Bounds on ground-state correlations in the spinless t–V model on the square lattice with diagonal bonds at n = 1/4

Spinless fermions move on an infinite two-dimensional lattice. The bond vectors, in the lattice basis, are of two types:
  α (sides): (1,0), (0,1), with t = 1, V = 1
  β (diagonals): (1,1), (1,−1), with t = −0.3, V = 0.3
Each site has eight bonds.

  H = Σ_bonds [−t T_ij + V n_i n_j],

with T_ij = c†_i c_j + h.c. and n_i = c†_i c_i. There are n = 1/4 fermions per site, and e is the ground-state energy per site. What can be proved about ⟨n(00) n(01)⟩ and ⟨T(00,01)⟩ and about other local means, in any ground state averaged over the translations and point symmetries of H? Sites are named by position, so 10 is the site at (1,0).

Bounds and proved ranges are rounded outwards (lower ends down, upper ends up), and a tiny safety margin can shift even round values. Percentages and ratios come from the printed numbers.

The state's expectation values (moments) have the given density, and obey four more kinds of constraint. Minimizing and maximizing a mean over all symmetric moments that do so is a semidefinite program, whose dual certifies the range.

Positivity: ⟨O†O⟩ ≥ 0 for every O on one bond, and for all linear combinations of the following. Operators are taken from windows: those of radius 0 to 3, counted in bonds, around the sites 00 01 hold 2, 12, 30 and 56 sites. The largest supplies c_i. That of radius 1 supplies n_i; c†_i c_j; c_i c_j; ñ_i c_j; ñ_i c_l. Here a pair i, j is a bond; l is two bonds from i; ñ_i = n_i − ½. Adjoints are included. Positivity is also imposed for all O on the sites 00 01 02 10 11 12. These involve 843 moments and give e ≥ −0.4746.

Energy: a ground state lies below every trial state. Uncorrelated sites, filled at random, have energy 0.1625. A Hartree–Fock state with about equal densities on all sites gives e ≤ −0.4390. Separate strips holding 17/20 of the bonds, in matrix-product states of bond dimension 50, give e ≤ −0.4225. So the moments' energy is held below −0.4390.

Stationarity: ⟨[H, O]⟩ = 0 for every number-conserving O. A search among O of low degree gave six independent equations with no new moments.

Stability: the state is a ground state of H − μN for some chemical potential μ, so ⟨O†[H − μN, O]⟩ ≥ 0. This is imposed for linear combinations of one-site operators from the window of radius 1. Since μ is unknown, they have to conserve N. For Hermitian O it is the sum rule ⟨[O, [H, O]]⟩ ≥ 0:
  O = n(00) gives 4⟨T(00,01)⟩ − 1.2⟨T(00,11)⟩ ≥ 0.

The table has the proved ranges as constraints are added, and then as some are weakened again.
constraints | ⟨n(00) n(01)⟩ | ⟨T(00,01)⟩ | seconds
single bonds and energy | 0.0000 to 0.1436 | 0.069 to 0.501 | <0.1
positivity and energy | 0.0027 to 0.0415 | 0.257 to 0.335 | 17
+ stationarity | 0.0050 to 0.0408 | 0.259 to 0.335 | 19
+ stability | 0.0050 to 0.0408 | 0.259 to 0.335 | 18
no energy ceiling | 0.0000 to 0.2501 | −0.025 to 0.335 | 13
no energy ceiling and no stability | 0.0000 to 0.2501 | −0.335 to 0.335 | 12
For ⟨n(00) n(01)⟩, stationarity narrows the range by 7.7%. With no ceiling it is 7.0 times as wide. For ⟨T(00,01)⟩, stationarity narrows the range by 2.6%. With no ceiling it is 4.7 times as wide, and there stability cuts 46% of the range.

With all constraints, the proved ranges are these, beside uncertified values.
mean | bonds apart | proved range | best trial state
⟨T(00,01)⟩ | 1 | 0.259 to 0.335 | 0.327
⟨T(00,11)⟩ | 1 | 0.047 to 0.213 | 0.185
⟨T(00,22)⟩ | 2 | −0.187 to 0.073 | −0.103
⟨T(00,21)⟩ | 2 | −0.085 to 0.029 | −0.021
⟨T(00,20)⟩ | 2 | −0.019 to 0.193 | 0.057
⟨n(00) n(01)⟩ | 1 | 0.0050 to 0.0408 | 0.0358
⟨n(00) n(11)⟩ | 1 | 0.014 to 0.080 | 0.054
⟨n(00) n(20)⟩ | 2 | 0.016 to 0.126 | 0.062
⟨n(00) n(22)⟩ | 2 | 0.001 to 0.146 | 0.060
⟨n(00) n(21)⟩ | 2 | 0.034 to 0.109 | 0.062

The ranges prove, for instance, ⟨T(00,01)⟩ > ⟨T(00,11)⟩. The energy itself is known to 5.9% of the 0.6015 gained over the uncorrelated sites: −0.4746 ≤ e ≤ −0.4390.